Li₃⁸⁺ as a right-angled triangle: a lower bound from the local energy of a combination of Slater functions

An electron moves around these fixed nuclei, with positions (x, y, z) in bohr:
  1: charge 3 at (−0.233, −0.327, 0)
  2: charge 3 at (0.467, −0.327, 0)
  3: charge 3 at (−0.233, 0.653, 0)
E is the ground-state energy. In atomic units, without the constant repulsion between the nuclei, H = −∇²/2 + V, where V is the sum over the nuclei of −(charge)/(distance from the nucleus). Write Δ for ∇².
A variational calculation with many Gaussians gives E ≈ −12.738 (computed). The task is to prove a lower bound without a basis set.

Terms that are alike share a coefficient, and are written as sums:
  Σ is over all the nuclei
  Σ_A is over nucleus 1
  Σ_B is over nucleus 2
  Σ_C is over nucleus 3
  Σ_K is over the pair (1, 2), 0.70 apart
  Σ_L is over the pair (1, 3), 0.98 apart
  Σ_M is over the pair (2, 3), 1.2 apart
  Σ_T is over the triple (1, 2, 3)
Inside a sum, a, b and d are the electron's distances from the first, second and third nucleus. So |∇a| = 1 and Δa = 2/a, and c = ∇a·∇b is the cosine of the angle between the directions to the two nuclei. Also r² = x² + y² + z².

For a positive function P, which may have cusps but no kink across a surface, the local energy of φ = P is
  W = Hφ/φ = V − ΔP/(2P).
For any state ψ, integration by parts gives ⟨ψ|H − W|ψ⟩ = ∫|∇ψ − ψ∇φ/φ|²/2 ≥ 0, so E ≥ inf W (Barta's inequality). If P is a linear combination of fixed functions, W ≥ a given bound is one linear constraint on the coefficients for each point, so the best bound comes from linear programs, and needs no integrals. Only a few constraints are active. Adding a multiple of f to P changes W at the rate ((V − W)f − Δf/2)/P. The sum of these rates, weighted by the active constraints' Lagrange multipliers, is the rate at which the best bound starts to change, so it gives the coefficient's sign. The exception is an f that outgrows P far away, as a negative coefficient would then make P negative. Limits are for ε → 0⁺. Where W diverges, the constraint is that its leading coefficient is not negative, and the rates are those of that coefficient. The rates use the printed coefficients. Multipliers and optimized values are only computed. The multipliers add up to 1, apart from those where W diverges, and negligible ones are left out. “Proved” means that P > 0 and W ≥ the bound were verified for all configurations by interval arithmetic on boxes, with 1/r as a coordinate far away, and with each pole bounded through its coefficient. Proved bounds are rounded down, and the gaps and their percentages come from the bounds and E as printed.

Far away, W tends to −k²/2 if P falls off as exp(−kr), so the bound can only approach E if k ≤ √(−2E) ≈ 5.05. Start with equal orbitals on all the nuclei, P = Σ(exp(−4.3a)). At a nucleus, W has a pole with coefficient 4.3/P minus the charge. For one nucleus of each kind:
  nucleus 1: P ≈ 1.064, coefficient 1.041
  nucleus 2: P ≈ 1.055, coefficient 1.076
  nucleus 3: P ≈ 1.020, coefficient 1.216
No pole is negative, and E ≥ −17.4 is proved, which leaves a gap of 4.7 to the computed E. W is lowest at (0.11, −0.19, 0), 0.37 from nucleus 1, which is constraint (1).

Each new term comes from a scan of simple ones, with exponents and constants sized from the variational calculation. Every candidate in turn is added, with all the coefficients roughly optimized, and is set aside if that fails or makes them very large. One of the rest is picked by how close its bound comes to the computed E, with a penalty for a long formula. The other candidates shown are sampled afterwards, favouring those that gain, but leaving out any that beat it or nearly tie. Pairs of the candidates shown are tried too, though some may be skipped. A pair is kept only if it looks clearly better than those tried that include the term picked and have no tiny coefficient. The search also tries dropping a term that it added earlier. These tries are reported only when they are adopted.

Round 1. About 120 candidates are tried for a term βf, including these:
  f = Σ_K(ab exp(−3a − 3b)), Δf = Σ_K((2a/b + 2b/a − 6a(2 + c) − 6b(2 + c) + 2c + 18ab(1 + c)) exp(−3a − 3b)).
  f = Σ_L(exp(−7.5a − 7.5b)), Δf = Σ_L((−15/a − 15/b + 112.5(1 + c)) exp(−7.5a − 7.5b)).
  f = Σ_K(exp(−0.86a − 3.44b)), Δf = Σ_K((−1.72/a − 6.88/b + 0.7396(17 + 8c)) exp(−0.86a − 3.44b)).
  f = Σ_L(exp(−2.15a − 2.15b)), Δf = Σ_L((−4.3/a − 4.3/b + 9.245(1 + c)) exp(−2.15a − 2.15b)).
  f = Σ_T(exp(−1.5a − 1.5b − 1.5d)).
With all the coefficients optimized again:
  f | rate at (1) | best β | bound
  Σ_K(ab exp(−3a − 3b)) | 0.25 | 8.2 | −16.1
  Σ_L(exp(−7.5a − 7.5b)) | −0.0049 | no gain (meaning under about 1% of what is left to gain)
  Σ_K(exp(−0.86a − 3.44b)) | 2.5 | 1.7 | −17.0
  Σ_L(exp(−2.15a − 2.15b)) | 0.25 | 0.90 | −17.3
  Σ_T(exp(−1.5a − 1.5b − 1.5d)) | 1.5 | 8.7 | −14.4
Keep Σ_T(exp(−1.5a − 1.5b − 1.5d)), so that P = Σ(exp(−4.3a)) + β Σ_T(exp(−1.5a − 1.5b − 1.5d)).
With β = 8.7, E ≥ −14.43 is proved, which leaves a gap of 1.7.
At the optimum, the active constraints are:
  (1) (0.12, −0.55, 0), 0.41 from nucleus 2: multiplier 0.71
  (2) (−0.12, −0.42, 0), 0.15 from nucleus 1: multiplier 0.29

Round 2. About 110 candidates are tried for a term γf, including these:
  f = Σ_M(exp(−4.3b)/(0.5 + a)), Δf = Σ_M((−8.6/(b(0.5 + a)) + 18.49/(0.5 + a) − 2/(a(0.5 + a)²) + 8.6c/(0.5 + a)² + 2/(0.5 + a)³) exp(−4.3b)).
  f = Σ_B(a exp(−4.3a)), Δf = Σ_B((2/a − 17.2 + 18.49a) exp(−4.3a)). It outgrows P far away, so γ ≥ 0.
  f = exp(−6√(0.5 + r²)), Δf = (36r²/(0.5 + r²) + 6r²/((0.5 + r²)√(0.5 + r²)) − 18/√(0.5 + r²)) exp(−6√(0.5 + r²)).
  f = Σ_K((a − b)² exp(−2.15a − 2.15b)), Δf = Σ_K((4(a − b)/a − 4.3(a − b)²/a − 4(a − b)/b − 4.3(a − b)²/b + 4(1 − c) + 9.245(1 + c)(a − b)²) exp(−2.15a − 2.15b)).
  f = Σ_K(exp(−2.15a − 2.15b)), Δf = Σ_K((−4.3/a − 4.3/b + 9.245(1 + c)) exp(−2.15a − 2.15b)).
  f = Σ_A(a exp(−4.3a)), Δf = Σ_A((2/a − 17.2 + 18.49a) exp(−4.3a)). It outgrows P far away, so γ ≥ 0.
With all the coefficients optimized again:
  f | rates at (1), (2) | weighted sum | best γ | bound
  Σ_M(exp(−4.3b)/(0.5 + a)) | −0.056, −0.14 | −0.080 | −0.86 | −14.36
  Σ_B(a exp(−4.3a)) | 0.32, −0.45 | 0.097 | no gain
  exp(−6√(0.5 + r²)) | −0.0045, −0.052 | −0.018 | −35 | −14.01
  Σ_K((a − b)² exp(−2.15a − 2.15b)) | −0.66, 0.32 | −0.38 | −1.7 | −13.72
  Σ_K(exp(−2.15a − 2.15b)) | 1.2, 0.49 | 0.99 | 1.1 | −13.44
  Σ_A(a exp(−4.3a)) | 0.306, −0.727 | 0.0064 | no gain
Keep Σ_K(exp(−2.15a − 2.15b)), so that P = Σ(exp(−4.3a)) + β Σ_T(exp(−1.5a − 1.5b − 1.5d)) + γ Σ_K(exp(−2.15a − 2.15b)).
With γ = 1.1 and β = 5, E ≥ −13.45 is proved, which leaves a gap of 0.71.
At the optimum, the active constraints are:
  (1) (−0.41, −0.13, 0), 0.26 from nucleus 1: multiplier 0.67
  (2) (−0.04, −0.56, 0), 0.30 from nucleus 1: multiplier 0.33

Round 3. About 110 candidates are tried for a term δf, including these:
  f = Σ_M((b² − a²) exp(−6b)), Δf = Σ_M((12a²/b − 36b − 36a² + 24ac + 36b²) exp(−6b)).
  f = Σ_T(abd exp(−1.5a − 1.5b − 1.5d)).
  f = Σ_C(a² exp(−6a)), Δf = Σ_C((6 − 36a + 36a²) exp(−6a)).
  f = Σ_L(exp(−3.44a − 0.86b)), Δf = Σ_L((−6.88/a − 1.72/b + 0.7396(17 + 8c)) exp(−3.44a − 0.86b)).
With all the coefficients optimized again:
  f | rates at (1), (2) | weighted sum | best δ | bound
  Σ_M((b² − a²) exp(−6b)) | 0.14, −0.0066 | 0.092 | 0.21 | −13.42
  Σ_T(abd exp(−1.5a − 1.5b − 1.5d)) | −0.091, −0.041 | −0.075 | no gain
  Σ_C(a² exp(−6a)) | −0.037, −0.012 | −0.029 | −0.75 | −13.42
  Σ_L(exp(−3.44a − 0.86b)) | 1.3, −0.17 | 0.81 | 0.73 | −13.23
Keep Σ_L(exp(−3.44a − 0.86b)), so that P = Σ(exp(−4.3a)) + β Σ_T(exp(−1.5a − 1.5b − 1.5d)) + γ Σ_K(exp(−2.15a − 2.15b)) + δ Σ_L(exp(−3.44a − 0.86b)).
With δ = 0.7, γ = 1.8 and β = 4.6, E ≥ −13.24 is proved, which leaves a gap of 0.50.
At the optimum, the active constraints are:
  (1) (−0.17, −0.57, 0), 0.25 from nucleus 1: multiplier 0.48
  (2) (−0.49, 0.29, 0), 0.44 from nucleus 3: multiplier 0.31
  (3) (0.51, −0.06, 0), 0.27 from nucleus 2: multiplier 0.21

Round 4. So far k = 4.3. Try other values in P = Σ(exp(−ka)) + β Σ_T(exp(−ka/3 − kb/3 − kd/3)) + γ Σ_K(exp(−0.5ka − 0.5kb)) + δ Σ_L(exp(−0.8ka − 0.2kb)), with k/3 rounded up to two digits, optimizing the coefficients for each:
  k = 3.6: −15.02
  k = 4: −13.46
  k = 4.3: −13.23
  k = 4.7: −13.80
  k = 5: −14.64
So k stays at 4.3.

Round 5. About 110 candidates are tried for a term ηf, including these:
  f = Σ_M((b − a) exp(−4.3b)), Δf = Σ_M((−2/a + 2/b − 8.6(b − a)/b + 8.6(c − 1) + 18.49(b − a)) exp(−4.3b)).
  f = Σ_K(exp(−2.15a − 4.3b)), Δf = Σ_K((−4.3/a − 8.6/b + 4.6225(5 + 4c)) exp(−2.15a − 4.3b)).
  f = Σ_L((b² − a²) exp(−6b)), Δf = Σ_L((12a²/b − 36b − 36a² + 24ac + 36b²) exp(−6b)).
  f = Σ_A(a² exp(−4.3a)), Δf = Σ_A((6 − 25.8a + 18.49a²) exp(−4.3a)). It outgrows P far away, so η ≥ 0.
With all the coefficients optimized again:
  f | rates at (1), (2), (3) | weighted sum | best η | bound
  Σ_M((b − a) exp(−4.3b)) | −0.014, 0.94, 0.034 | 0.29 | 0.36 | −13.16
  Σ_K(exp(−2.15a − 4.3b)) | −0.11, −0.050, −0.15 | −0.10 | −0.18 | −13.21
  Σ_L((b² − a²) exp(−6b)) | −0.011, 1.7, 0.0022 | 0.52 | 0.28 | −13.18
  Σ_A(a² exp(−4.3a)) | −0.26, 0.15, −0.063 | −0.092 | no gain
Keep Σ_M((b − a) exp(−4.3b)), so that P = Σ(exp(−4.3a)) + β Σ_T(exp(−1.5a − 1.5b − 1.5d)) + γ Σ_K(exp(−2.15a − 2.15b)) + δ Σ_L(exp(−3.44a − 0.86b)) + η Σ_M((b − a) exp(−4.3b)).
With η = 0.3, δ = 0.5, γ = 1.8 and β = 4, E ≥ −13.18 is proved, which leaves a gap of 0.44.

Round 6. About 110 candidates are tried for a term ζf, including these:
  f = Σ_M(exp(−3a − 3b)), Δf = Σ_M((−6/a − 6/b + 18 + 18c) exp(−3a − 3b)).
  f = Σ_M((a − b)² exp(−2.15a − 2.15b)), Δf = Σ_M((4(a − b)/a − 4.3(a − b)²/a − 4(a − b)/b − 4.3(a − b)²/b + 4(1 − c) + 9.245(1 + c)(a − b)²) exp(−2.15a − 2.15b)).
  f = Σ_B(a exp(−4.3a)). It outgrows P far away, so ζ ≥ 0.
  f = exp(−4.3√(0.2 + r²)), Δf = (18.49r²/(0.2 + r²) + 4.3r²/((0.2 + r²)√(0.2 + r²)) − 12.9/√(0.2 + r²)) exp(−4.3√(0.2 + r²)).
  f = Σ_K(exp(−2.15a − 2.15b)/(a + b)), Δf = Σ_K((−4.3/(a(a + b)) − 4.3/(b(a + b)) + 9.245(1 + c)/(a + b) − 2/(a(a + b)²) − 2/(b(a + b)²) + 8.6(1 + c)/(a + b)² + 4(1 + c)/(a + b)³) exp(−2.15a − 2.15b)).
  f = Σ_K(exp(−4.3b)/(0.5 + a)), Δf = Σ_K((−8.6/(b(0.5 + a)) + 18.49/(0.5 + a) − 2/(a(0.5 + a)²) + 8.6c/(0.5 + a)² + 2/(0.5 + a)³) exp(−4.3b)).
  f = Σ_K(exp(−7.5a − 7.5b)), Δf = Σ_K((−15/a − 15/b + 112.5(1 + c)) exp(−7.5a − 7.5b)).
With all the coefficients optimized again:
  f | best ζ | bound
  Σ_M(exp(−3a − 3b)) | 0.76 | −13.14
  Σ_M((a − b)² exp(−2.15a − 2.15b)) | 0.31 | −13.16
  Σ_B(a exp(−4.3a)) | 0.30 | −13.13
  exp(−4.3√(0.2 + r²)) | −0.45 | −13.13
  Σ_K(exp(−2.15a − 2.15b)/(a + b)) | −0.20 | −13.09
  Σ_K(exp(−4.3b)/(0.5 + a)) | −0.089 | −13.15
  Σ_K(exp(−7.5a − 7.5b)) | −3.0 | −13.10
Keep Σ_K(exp(−2.15a − 2.15b)/(a + b)), so that P = Σ(exp(−4.3a)) + β Σ_T(exp(−1.5a − 1.5b − 1.5d)) + γ Σ_K(exp(−2.15a − 2.15b)) + δ Σ_L(exp(−3.44a − 0.86b)) + η Σ_M((b − a) exp(−4.3b)) + ζ Σ_K(exp(−2.15a − 2.15b)/(a + b)).
With ζ = −0.2, η = 0.35, δ = 0.5, γ = 2.15 and β = 3.87, E ≥ −13.1 is proved, which leaves a gap of 0.36.
At the optimum, the active constraints are:
  (1) (0.51, −0.04, 0), 0.29 from nucleus 2: multiplier 0.37
  (2) (−0.12, −0.49, 0), 0.20 from nucleus 1: multiplier 0.34
  (3) (−0.55, 0.22, 0), 0.54 from nucleus 3: multiplier 0.28
  (4) (−0.33, 0.72, 0), 0.12 from nucleus 3: multiplier 0.01

Round 7. About 110 candidates are tried for a term κf, including these:
  f = x² exp(−6√(0.2 + r²)), Δf = (2 + 36r²x²/(0.2 + r²) + 6r²x²/((0.2 + r²)√(0.2 + r²)) − 42x²/√(0.2 + r²)) exp(−6√(0.2 + r²)).
  f = Σ_K(exp(−0.86a − 3.44b)).
  f = Σ_L(a exp(−4.3b)), Δf = Σ_L((2/a − 8.6a/b + 18.49a − 8.6c) exp(−4.3b)). It outgrows P far away, so κ ≥ 0.
  f = Σ_K(ab exp(−3a − 3b)).
  f = Σ_L(exp(−7.5a − 7.5b)).
  f = Σ_L((a − b) exp(−4.3a)), Δf = Σ_L((2/a − 8.6(a − b)/a − 2/b + 8.6(c − 1) + 18.49(a − b)) exp(−4.3a)).
With all the coefficients optimized again:
  f | rates at (1), (2), (3), (4) | weighted sum | best κ | bound
  x² exp(−6√(0.2 + r²)) | 0.065, −0.013, 0.11, −0.019 | 0.050 | 2.6 | −13.01
  Σ_K(exp(−0.86a − 3.44b)) | 0.32, −0.45, −0.13, −0.21 | −0.073 | no gain
  Σ_L(a exp(−4.3b)) | −0.12, −0.027, −1.1, 15 | −0.21 | no gain
  Σ_K(ab exp(−3a − 3b)) | 0.027, −0.070, 0.00017, −0.051 | −0.014 | −0.54 | −13.08
  Σ_L(exp(−7.5a − 7.5b)) | −0.00012, −0.0025, −0.0034, −0.013 | −0.0020 | −6.2 | −13.08
  Σ_L((a − b) exp(−4.3a)) | 0.18, −2.4, 1.2, −0.27 | −0.42 | −0.026 | −13.08
Keep x² exp(−6√(0.2 + r²)), so that P = Σ(exp(−4.3a)) + β Σ_T(exp(−1.5a − 1.5b − 1.5d)) + γ Σ_K(exp(−2.15a − 2.15b)) + δ Σ_L(exp(−3.44a − 0.86b)) + η Σ_M((b − a) exp(−4.3b)) + ζ Σ_K(exp(−2.15a − 2.15b)/(a + b)) + κx² exp(−6√(0.2 + r²)).
With κ = 2.6, ζ = −0.25, η = 0.34, δ = 0.66, γ = 2.6 and β = 3.4, E ≥ −13.03 is proved, which leaves a gap of 0.29.

In all, P = Σ(exp(−4.3a)) + 3.4 Σ_T(exp(−1.5a − 1.5b − 1.5d)) + 2.6 Σ_K(exp(−2.15a − 2.15b)) + 0.66 Σ_L(exp(−3.44a − 0.86b)) + 0.34 Σ_M((b − a) exp(−4.3b)) − 0.25 Σ_K(exp(−2.15a − 2.15b)/(a + b)) + 2.6x² exp(−6√(0.2 + r²))
gives E ≥ −13.03. The gap is 2.3% of the binding energy, −E.